Moment hierarchy for the spin-1/2 XY model on the stacked honeycomb lattice, J = (1, 1)

Spins 1/2 with Pauli matrices X, Y, Z sit on the infinite stacked honeycomb lattice (identical layers directly above each other). Its 3D cell has two sites (A1, A2), and A2(−1,0,0) is A2 shifted by (−1,0,0) cells. Each cell's five bonds form two symmetry classes:
class 1, J₁ = 1: A1–A2, A1–A2(−1,0,0), A1–A2(0,−1,0) (in a layer, making sheets)
class 2, J₂ = 1: A1–A1(0,0,1), A2–A2(0,0,1) (between layers, making chains)
H = Σ J (XᵢXⱼ + YᵢYⱼ) counts each bond once. Bound the ground-state energy per site, e.

Bounds and proved ranges are rounded outwards (lower ends down, upper ends up). Gaps and percentages come from the printed numbers.

Let t₁, t₂ be the means of ⟨XX + YY⟩ over each class. Then e = 1.5 t₁ + t₂. Averaged over spin rotations about z, a bond has ⟨XX⟩ = ⟨YY⟩ = t/2. Squares give a first bound. Products are symmetrized, so that anticommuting strings cancel, and a string outside H is bounded by ±1.
Call A1 site 0 and A2, A2(−1,0,0), A2(0,−1,0), A1(0,0,1), A1(0,0,−1) sites 1 to 5, with T₁ = X₀X₁+X₀X₂+X₀X₃+Y₀Y₁+Y₀Y₂+Y₀Y₃ and T₂ = X₀X₄+X₀X₅+Y₀Y₄+Y₀Y₅. For V = 7.7 + T₁ + T₂,
  0 ≤ V² = 59.29 + 15.4 T₁ + 15.4 T₂ + T₁² + 2T₁T₂ + T₂².
On average T₁ = 3t₁, T₂ = 2t₂, T₁² ≤ 24, T₁T₂ ≤ 12 and T₂² ≤ 12, so 46.2 t₁ + 30.8 t₂ ≥ −119.29.
Multiplying by 0.03247 gives e ≥ −3.87335 + R, with the remainder R = −0.00012 t₁ − 0.00008 t₂ (rounded away from zero). Since t₁ ≤ 2 and t₂ ≤ 2, R ≥ −0.0004. So e ≥ −3.8738.

Any state bounds e from above. These repeat a unit along the given cell vectors, perhaps with commuting or disjoint gates on top, so that interval arithmetic can evaluate them on the infinite lattice.
optimized unit | repeated by | e ≤
four unentangled spins | (1,0,0) (0,1,0) (0,0,2) | −2.5 + 10⁻⁶
four spins with 10 commuting gates exp(−iθSᶻSᶻ), one a bond, in local axes | (1,0,0) (0,1,0) (0,0,2) | −2.6505
one 16-site cluster | (1,0,2) (1,0,−2) (1,−2,0) | −2.5983
one 16-site cluster joined by four 4-site gates | (2,−2,0) (1,1,0) (0,0,2) | −2.6534

The matrix ⟨P†Q⟩ over any list of operators is positive semidefinite in every state. A ground state averaged over symmetries keeps its energy, so entries can be equated under translations and 24 point operations, and many vanish or coincide by spin symmetries and time reversal. Optimizing over the remaining entries, or moments, is a semidefinite program, whose dual certificate is verified in interval arithmetic. The list is centred on A1, with 1 included, and reach is the sum of an operator's sites' distances from the centre, in bonds. For example, with A1, A2, A1(0,0,1), A2(−1,0,0) as sites 0 to 3, the matrix's real part includes
P \ Q | X₀ | X₁ | X₂ | iZ₀Y₂ | iZ₀Y₃
X₀ | 1 | (1/2)t₁ | (1/2)t₂ | (1/2)t₂ | (1/2)t₁
X₁ | (1/2)t₁ | 1 | ⟨X₁X₂⟩ | 0 | 0
X₂ | (1/2)t₂ | ⟨X₁X₂⟩ | 1 | −⟨Z₀Z₂⟩ | 0
iZ₀Y₂ | (1/2)t₂ | 0 | −⟨Z₀Z₂⟩ | 1 | ⟨X₁X₂⟩
iZ₀Y₃ | (1/2)t₁ | 0 | 0 | ⟨X₁X₂⟩ | 1

rung | operators added (how many) | moments | e ≥ | relative gap to −2.6534 | uncertified t₁, t₂ | seconds
1 | X, Y, Z to reach 1 (18); H's own bond strings to reach 1 (10) | 10 | −3.5356 | 33% | −1.41, −1.41 | <0.1
2 | X, Y, Z to reach 3 (147); H's own bond strings to reach 3 (50) | 125 | −3.5356 | 33% | −1.41, −1.41 | <0.1
3 | other Pauli strings on bonds to reach 3 (175) | 295 | −2.7711 | 4.4% | −1.11, −1.11 | 0.3
4 | products of spins two steps apart to reach 2 (216) | 722 | −2.7338 | 3.0% | −1.09, −1.10 | 1
5 | three-spin products to reach 2 (270) | 853 | −2.7272 | 2.8% | −1.09, −1.09 | 2
6 | X, Y, Z to reach 4 (297); H's own bond strings to reach 5 (150); other Pauli strings on bonds to reach 5 (525); three-spin products to reach 3 (810) | 3335 | −2.7020 | 1.8% | −1.08, −1.08 | 42
Three-spin products live on connected triples.

Starting from rung 5's −2.7272, each group of operators is either dropped or extended by one shell, and the extensions' gains were used to choose rung 6:
operators | e ≥ if dropped | next reach (how many) | moments | e ≥ if extended
X, Y, Z | −2.7567 | 4 (297) | 1504 | −2.7158
H's own bond strings | −2.7275 | 5 (150) | 1190 | −2.7270
other Pauli strings on bonds | −2.7448 | 5 (525) | 1730 | −2.7132
products of spins two steps apart | −2.7478 | not run | – | –
three-spin products | −2.7338 | 3 (810) | 1232 | −2.7227
Dropping X, Y, Z costs most, 0.0295 or 40% of that rung's gap. Of the extensions that were run, that of other Pauli strings on bonds gains most, 0.014 or 19% of that rung's gap.

Rung 6 raises the −3.8738 worked out above to −2.7020, with a separate certificate that isn't printed. So −2.7020 ≤ e ≤ −2.6534, which is 0.1534 to 0.2020 below the unentangled state's −2.5. Quantum Monte Carlo on 864 sites at temperature 1/10 gives an uncertified −2.6745 ± 0.0008, 57% of the way from the lower bound to the upper. Minimizing and maximizing a mean under rung 5 and e ≤ −2.6534 bounds it too.
symmetry-averaged mean | rung 6, uncertified | best trial state | proved range
t₁ | −1.079 | −1.056 | −1.152 to −0.964
t₂ | −1.084 | −1.069 | −1.207 to −0.926
XX on A1–A2(0,0,1) (2 steps) | 0.478 | not run | 0.410 to 0.525
XX on A1–A1(1,0,0) (2 steps) | 0.467 | not run | 0.374 to 0.524
XX on A1–A2(1,−1,0) (3 steps) | −0.461 | not run | −0.562 to −0.297
XX on A1–A1(1,0,1) (3 steps) | −0.462 | not run | −0.527 to −0.364
XX on A1–A2(1,−1,1) (4 steps) | 0.461 | not run | not run

At other values of J₂, rung 5 and a state with commuting gates, its repeating unit and angles chosen afresh for each row, give these bounds, beside the rung's uncertified means:
J₂ | e ≥ | e ≤ | relative gap | t₁ | t₂ | XX on A1–A2(0,0,1)
0.25 | −1.9587 | −1.8965 | 3.3% | −1.15 | −0.92 | 0.45
0.5 | −2.2000 | −2.1368 | 3.0% | −1.13 | −1.00 | 0.47
0.75 | −2.4581 | −2.3891 | 2.9% | −1.11 | −1.06 | 0.48
1.25 | −3.0044 | −2.9187 | 2.9% | −1.07 | −1.12 | 0.48
1.5 | −3.2878 | −3.1922 | 3.0% | −1.05 | −1.14 | 0.48
2 | −3.8687 | −3.7513 | 3.1% | −1.01 | −1.18 | 0.47